A lower bound worked in full for HGeN, (4e, 4o)

The model geometry is linear, with these bond lengths in Å: Ge–N 1.63; Ge–H 1.52. H is the Coulomb Hamiltonian of 4 electrons in the 4 natural orbitals of a ¹A₁ CASSCF/cc-pVDZ solution, with 18 inner orbitals (11 a₁, 1 a₂, 3 b₁, 3 b₂) kept full.

Orbitals (C2v labels; main atomic weights):
1 (b₁), 2 (b₂): π(Ge–N); N 2p 58%, Ge 4p 41%
3 (b₁), 4 (b₂): π*(Ge–N); Ge 4p 58%, N 2p 41%

With E_pq = Σ_σ a†_pσ a_qσ, and leaving out the constant energy of the nuclei and inner orbitals, H = Σ h_pq E_pq + ½ Σ (pq|rs)(E_pq E_rs − δ_qr E_ps). The integrals below, rounded to whole millihartrees (mEh), define this finite model, whose lower bounds say nothing about the continuum. Those not related to them by permutation symmetry are zero.
h₁₁ = −1583, h₂₂ = −1583, h₃₃ = −1289, h₄₄ = −1289, h₁₃ = 310, h₂₄ = 310
(11|11) = 438, (22|22) = 438, (33|33) = 419, (44|44) = 419, (11|22) = 401, (11|33) = 416, (11|44) = 384, (22|33) = 384, (22|44) = 416, (33|44) = 384
(12|12) = 18, (13|13) = 142, (14|14) = 13, (23|23) = 13, (24|24) = 142, (34|34) = 18
(11|13) = −112, (11|24) = −100, (12|14) = −6, (12|23) = −6, (12|34) = 16, (13|22) = −100, (13|24) = 116, (13|33) = −94, (13|44) = −86, (14|23) = 13, (14|34) = −4, (22|24) = −112, (23|34) = −4, (24|33) = −86, (24|44) = −94

Enclose its lowest singlet energy E by a trial state and a certificate short enough to check.

Energy bounds are rounded outwards (lower ones down, upper ones up), and floors on eigenvalues and the certificate's constant are rounded down. Gaps come from the printed energies.

The determinant Φ with occupations |2200⟩ has E₀ = 2h₁₁ + 2h₂₂ + (11|11) + (22|22) + 4(11|22) − 2(12|12) = −3888. These orthogonal functions have its spin:
E₃₁E₄₂Φ, with squared norm 4 and coupling to Φ 4(13|24) − 2(14|23) = 438
E₃₁²Φ/2, with coupling to Φ (13|13) = 142, lies −2h₁₁ + 2h₃₃ − (11|11) + (33|33) − 4(11|22) + 4(22|33) + 2(12|12) − 2(23|23) = 511 above it
E₄₂²Φ/2, with coupling to Φ (24|24) = 142
E₃₁²E₄₂²Φ/4, with coupling to Φ 0
On Φ and these, H − E₀ has the lower triangle [0; 438, 3128; 142, 432, 511; 142, 432, 0, 511; 0, 438, 142, 142, 1070]. The coefficients 1, −0.09, −0.19, −0.19, 0.08 give E ≤ −3888 − 103.073/1.111 ≤ −3980.77. Full CI, which is numerically exact, gives E ≤ −3984.288, so the correlation energy E₀ − E is 96.288 mEh.

On 4 electrons, H is a sum over pairs of K = (h + h′)/3 + v, where h and h′ act on the pair's two electrons and v is their repulsion. A singlet has on average 3 singlet and 3 triplet pairs. Each costs at least K's lowest eigenvalue for its spin (the D condition). The normalized pair 11 has 2×(−1583)/3 + 438 = −617.3, and 12 has (−1583 − 1583)/3 + 401 ± 18. Here are K's blocks, as rounded lower triangles, each with a floor on its eigenvalues that was proved by exact elimination.
Singlet 11, 13, 22, 24, 33, 44: [−617.3; −12.3, −399.3; 18.0, −8.5, −617.3; −8.5, 29.0, −12.3, −399.3; 142.0, 13.2, 13.0, −5.7, −440.3; 13.0, −5.7, 142.0, 13.2, 18.0, −440.3] ≥ −703.9
Singlet 12, 14, 23, 34: [−636.3; −2.7, −560.3; −2.7, 132.0, −560.3; 129.0, 13.3, 13.3, −457.3] ≥ −704.4
Triplet 12, 14, 23, 34: [−672.3; 9.3, −586.3; −9.3, −100.0, −586.3; 103.0, 21.3, −21.3, −493.3] ≥ −719.3
Triplet 13, 24: [−683.3; 3.0, −683.3] ≥ −686.4
So E ≥ −3×704.4 − 3×719.3 = −4271.1, a gap of 298% of the correlation energy.

Holes give the Q condition. The full shell has the Fock elements F₁₁ = −1583 + 438 + 2×401 − 18 + 2×416 − 142 + 2×384 − 13 = 1084, F₂₂ = −1583 + 438 + 2×401 − 18 + 2×384 − 13 + 2×416 − 142 = 1084, F₃₃ = −1289 + 419 + 2×416 − 142 + 2×384 − 13 + 2×384 − 18 = 1325, F₄₄ = −1289 + 419 + 2×384 − 13 + 2×416 − 142 + 2×384 − 18 = 1325, F₁₃ = −258 and F₂₄ = −258, and the energy tr(h + F) = −926. Its 4 holes have −F for h and the same repulsion, and form 3 singlet and 3 triplet pairs.
Singlet 11, 13, 22, 24, 33, 44: [−284.7; −36.8, −245.0; 18.0, −8.5, −284.7; −8.5, 29.0, −36.8, −245.0; 142.0, −11.3, 13.0, −5.7, −464.3; 13.0, −5.7, 142.0, −11.3, 18.0, −464.3] ≥ −550.0
Singlet 12, 14, 23, 34: [−303.7; −20.0, −406.0; −20.0, 132.0, −406.0; 129.0, −4.0, −4.0, −481.3] ≥ −549.4
Triplet 12, 14, 23, 34: [−339.7; −8.0, −432.0; 8.0, −100.0, −432.0; 103.0, 4.0, −4.0, −517.3] ≥ −565.0
Triplet 13, 24: [−529.0; 3.0, −529.0] ≥ −532.0
So E ≥ −926 − 3×550.0 − 3×565.0 = −4271.0, a gap of 298%.

Subtracting squares first does better. Let γ_pq = ⟨E_pq⟩ and Γ_pq,rs = Σ_στ ⟨a†_pσ a†_qτ a_sτ a_rσ⟩ = Γ_qp,sr = Γ_rs,pq in a real state, so that ⟨H⟩ = Σ h_pq γ_pq + ½ Σ (pr|qs) Γ_pq,rs. ‖B‖² is ⟨B†B⟩ summed over any spin components, and P†_pq = a†_p↑a†_q↓ + a†_q↑a†_p↓ (one term if p = q).
s₁ = ‖E₂₄ + 0.61E₁₃ + 0.33E₄₂ + 0.31E₃₁‖² = 0.0961γ₁₁ + 0.1089γ₂₂ + 0.3721γ₃₃ + γ₄₄ + 0.4682Γ₁₃,₃₁ + 1.1089Γ₂₄,₄₂ + 0.3782Γ₁₁,₃₃ + 1.0226Γ₁₂,₃₄ + 1.4246Γ₁₄,₃₂ + 0.66Γ₂₂,₄₄
s₂ = ‖E₁₃ + 0.23E₃₁ + 0.22E₄₄ + 0.16E₄₂‖² = 0.0529γ₁₁ + 0.0256γ₂₂ + γ₃₃ + 0.0484γ₄₄ + 0.0704γ₂₄ + 1.0529Γ₁₃,₃₁ + 0.0256Γ₂₄,₄₂ + 0.0484Γ₄₄,₄₄ + 0.46Γ₁₁,₃₃ + 0.32Γ₁₂,₃₄ + 0.0736Γ₁₄,₃₂ + 0.5412Γ₁₄,₃₄ + 0.0704Γ₂₄,₄₄
s₃ = ‖P†₁₁ + 0.63P†₂₂ + 0.28P†₃₃ + 0.21P†₄₄‖² = 1.5194 − γ₁₁ − 0.3969γ₂₂ − 0.0784γ₃₃ − 0.0441γ₄₄ + 0.5Γ₁₁,₁₁ + 0.19845Γ₂₂,₂₂ + 0.0392Γ₃₃,₃₃ + 0.02205Γ₄₄,₄₄ + 0.63Γ₁₁,₂₂ + 0.28Γ₁₁,₃₃ + 0.21Γ₁₁,₄₄ + 0.1764Γ₂₂,₃₃ + 0.1323Γ₂₂,₄₄ + 0.0588Γ₃₃,₄₄
s₄ = ‖E₂₃ + 0.93E₁₄ − 0.19E₂₁‖² = 0.0361γ₁₁ + γ₃₃ + 0.8649γ₄₄ − 0.38γ₁₃ + 0.0361Γ₁₂,₂₁ + 0.8649Γ₁₄,₄₁ + Γ₂₃,₃₂ − 0.3534Γ₁₁,₂₄ − 0.38Γ₁₂,₂₃ + 1.86Γ₁₃,₄₂
s₅ = ‖P†₁₂ + 0.24P†₃₄ − 0.12P†₁₄‖² = 2.144 − 1.0144γ₁₁ − γ₂₂ − 0.0576γ₃₃ − 0.072γ₄₄ + 0.0576γ₁₃ + 0.24γ₂₄ + Γ₁₂,₁₂ + Γ₁₂,₂₁ + 0.0144Γ₁₄,₁₄ + 0.0144Γ₁₄,₄₁ + 0.0576Γ₃₄,₃₄ + 0.0576Γ₃₄,₄₃ − 0.24Γ₁₂,₁₄ + 0.48Γ₁₂,₃₄ − 0.24Γ₁₂,₄₁ + 0.48Γ₁₂,₄₃ − 0.0576Γ₁₄,₃₄ − 0.0576Γ₁₄,₄₃
s₆ = ‖P†₂₂ − 0.31P†₂₄ + 0.21P†₄₄ − 0.1P†₁₃‖² = 1.2563 − 0.01γ₁₁ − 1.0961γ₂₂ − 0.01γ₃₃ − 0.1402γ₄₄ + 0.7502γ₂₄ + 0.01Γ₁₃,₁₃ + 0.01Γ₁₃,₃₁ + 0.5Γ₂₂,₂₂ + 0.0961Γ₂₄,₂₄ + 0.0961Γ₂₄,₄₂ + 0.02205Γ₄₄,₄₄ − 0.2Γ₁₃,₂₂ + 0.062Γ₁₃,₂₄ + 0.062Γ₁₃,₄₂ − 0.042Γ₁₃,₄₄ − 0.62Γ₂₂,₂₄ + 0.21Γ₂₂,₄₄ − 0.1302Γ₂₄,₄₄
s₇ = ‖P†₁₁ − 0.35P†₁₃ + 0.17P†₃₃‖² = 1.2739 − 1.1225γ₁₁ − 0.1514γ₃₃ + 0.819γ₁₃ + 0.5Γ₁₁,₁₁ + 0.1225Γ₁₃,₁₃ + 0.1225Γ₁₃,₃₁ + 0.01445Γ₃₃,₃₃ − 0.7Γ₁₁,₁₃ + 0.17Γ₁₁,₃₃ − 0.119Γ₁₃,₃₃

In ⟨H⟩ − 169.1s₁ − 103s₂ − 24s₃ − 28.2s₄ − 22.8s₅ − 58s₆ − 40.1s₇, these coefficients change:
constant: −1.5194×24 − 2.144×22.8 − 1.2563×58 − 1.2739×40.1 ≥ −209.3
γ₁₁: −1583 − 0.0961×169.1 − 0.0529×103 + 24 − 0.0361×28.2 + 1.0144×22.8 + 0.01×58 + 1.1225×40.1 ≈ −1513
γ₂₂: −1583 − 0.1089×169.1 − 0.0256×103 + 0.3969×24 + 22.8 + 1.0961×58 ≈ −1508.15
γ₃₃: −1289 − 0.3721×169.1 − 103 + 0.0784×24 − 28.2 + 0.0576×22.8 + 0.01×58 + 0.1514×40.1 ≈ −1473.28
γ₄₄: −1289 − 169.1 − 0.0484×103 + 0.0441×24 − 0.8649×28.2 + 0.072×22.8 + 0.1402×58 ≈ −1476.64
γ₁₃: 620 + 0.38×28.2 − 0.0576×22.8 − 0.819×40.1 ≈ 596.56
γ₂₄: 620 − 0.0704×103 − 0.24×22.8 − 0.7502×58 ≈ 563.77
Γ₁₁,₁₁: 219 − 0.5×24 − 0.5×40.1 = 186.95
Γ₁₂,₁₂: 401 − 22.8 = 378.2
Γ₁₂,₂₁: 18 − 0.0361×28.2 − 22.8 ≈ −5.82
Γ₁₃,₁₃: 416 − 0.01×58 − 0.1225×40.1 ≈ 410.51
Γ₁₃,₃₁: 142 − 0.4682×169.1 − 1.0529×103 − 0.01×58 − 0.1225×40.1 ≈ −51.11
Γ₁₄,₁₄: 384 − 0.0144×22.8 ≈ 383.67
Γ₁₄,₄₁: 13 − 0.8649×28.2 − 0.0144×22.8 ≈ −11.72
Γ₂₂,₂₂: 219 − 0.19845×24 − 0.5×58 ≈ 185.24
Γ₂₃,₃₂: 13 − 28.2 = −15.2
Γ₂₄,₂₄: 416 − 0.0961×58 ≈ 410.43
Γ₂₄,₄₂: 142 − 1.1089×169.1 − 0.0256×103 − 0.0961×58 ≈ −53.73
Γ₃₃,₃₃: 209.5 − 0.0392×24 − 0.01445×40.1 ≈ 207.98
Γ₃₄,₃₄: 384 − 0.0576×22.8 ≈ 382.69
Γ₃₄,₄₃: 18 − 0.0576×22.8 ≈ 16.69
Γ₄₄,₄₄: 209.5 − 0.0484×103 − 0.02205×24 − 0.02205×58 ≈ 202.71
Γ₁₁,₁₃: −224 + 0.7×40.1 = −195.93
Γ₁₁,₂₂: 18 − 0.63×24 = 2.88
Γ₁₁,₂₄: −12 + 0.3534×28.2 ≈ −2.03
Γ₁₁,₃₃: 142 − 0.3782×169.1 − 0.46×103 − 0.28×24 − 0.17×40.1 ≈ 17.13
Γ₁₁,₄₄: 13 − 0.21×24 = 7.96
Γ₁₂,₁₄: −200 + 0.24×22.8 ≈ −194.53
Γ₁₂,₂₃: −12 + 0.38×28.2 ≈ −1.28
Γ₁₂,₃₄: 232 − 1.0226×169.1 − 0.32×103 − 0.48×22.8 ≈ 15.17
Γ₁₂,₄₁: −12 + 0.24×22.8 ≈ −6.53
Γ₁₂,₄₃: 26 − 0.48×22.8 ≈ 15.06
Γ₁₃,₂₂: −12 + 0.2×58 = −0.4
Γ₁₃,₂₄: 32 − 0.062×58 ≈ 28.4
Γ₁₃,₃₃: −188 + 0.119×40.1 ≈ −183.23
Γ₁₃,₄₂: 26 − 1.86×28.2 − 0.062×58 ≈ −30.05
Γ₁₃,₄₄: −8 + 0.042×58 ≈ −5.56
Γ₁₄,₃₂: 232 − 1.4246×169.1 − 0.0736×103 ≈ −16.48
Γ₁₄,₃₄: −172 − 0.5412×103 + 0.0576×22.8 ≈ −226.43
Γ₁₄,₄₃: −8 + 0.0576×22.8 ≈ −6.69
Γ₂₂,₂₄: −224 + 0.62×58 = −188.04
Γ₂₂,₃₃: 13 − 0.1764×24 ≈ 8.77
Γ₂₂,₄₄: 142 − 0.66×169.1 − 0.1323×24 − 0.21×58 ≈ 15.04
Γ₂₄,₄₄: −188 − 0.0704×103 + 0.1302×58 ≈ −187.7
Γ₃₃,₄₄: 18 − 0.0588×24 ≈ 16.59
Sharing each, unrounded, among its equal moments gives new integrals, and a new K.
Singlet 11, 13, 22, 24, 33, 44: [−634.76; 2.07, −636.03; 2.88, −0.28, −634.96; −1.44, −0.82, −0.08, −638.23; 17.13, 11.05, 8.77, −5.66, −566.22; 7.96, −3.93, 15.04, 0.16, 16.59, −579.02] ≥ −639.24
Singlet 12, 14, 23, 34: [−634.67; −6.57, −624.59; −1.22, 7.76, −625.01; 15.12, −17.13, 3.96, −583.93] ≥ −639.24
Triplet 12, 14, 23, 34: [−623.03; −0.04, −601.16; −0.07, 24.24, −594.61; 0.06, −10.44, −11.96, −617.31] ≥ −623.04
Triplet 13, 24: [−533.80; 29.23, −530.78] ≥ −561.56
So E ≥ −209.3 − 3×639.24 − 3×623.04 = −3996.14, a gap of 12%, and with the short trial state −3996.14 ≤ E ≤ −3980.77.

What each square buys, with the weights optimized afresh each time:
square | E ≥ with those up to it | E ≥ with all but it
s₁ | −4070.0 | −4255
s₂ | −4058.8 | −4036.8
s₃ | −4042.3 | −4022.5
s₄ | −4041.9 | −4010.5
s₅ | −4040.9 | −4033.0
s₆ | −4016.0 | −4037.5
s₇ | −3996.0 | −4016.0

A semidefinite program over all squares of aa, a†a† and a†a (DQG) certifies −3988.96 (a gap of 4.9%, in 0.06 s). Adding T1 and T2′, the sums of two squares of cubic operators whose three-electron terms cancel, gives −3985.815 (a gap of 1.6%, in 0.1 s).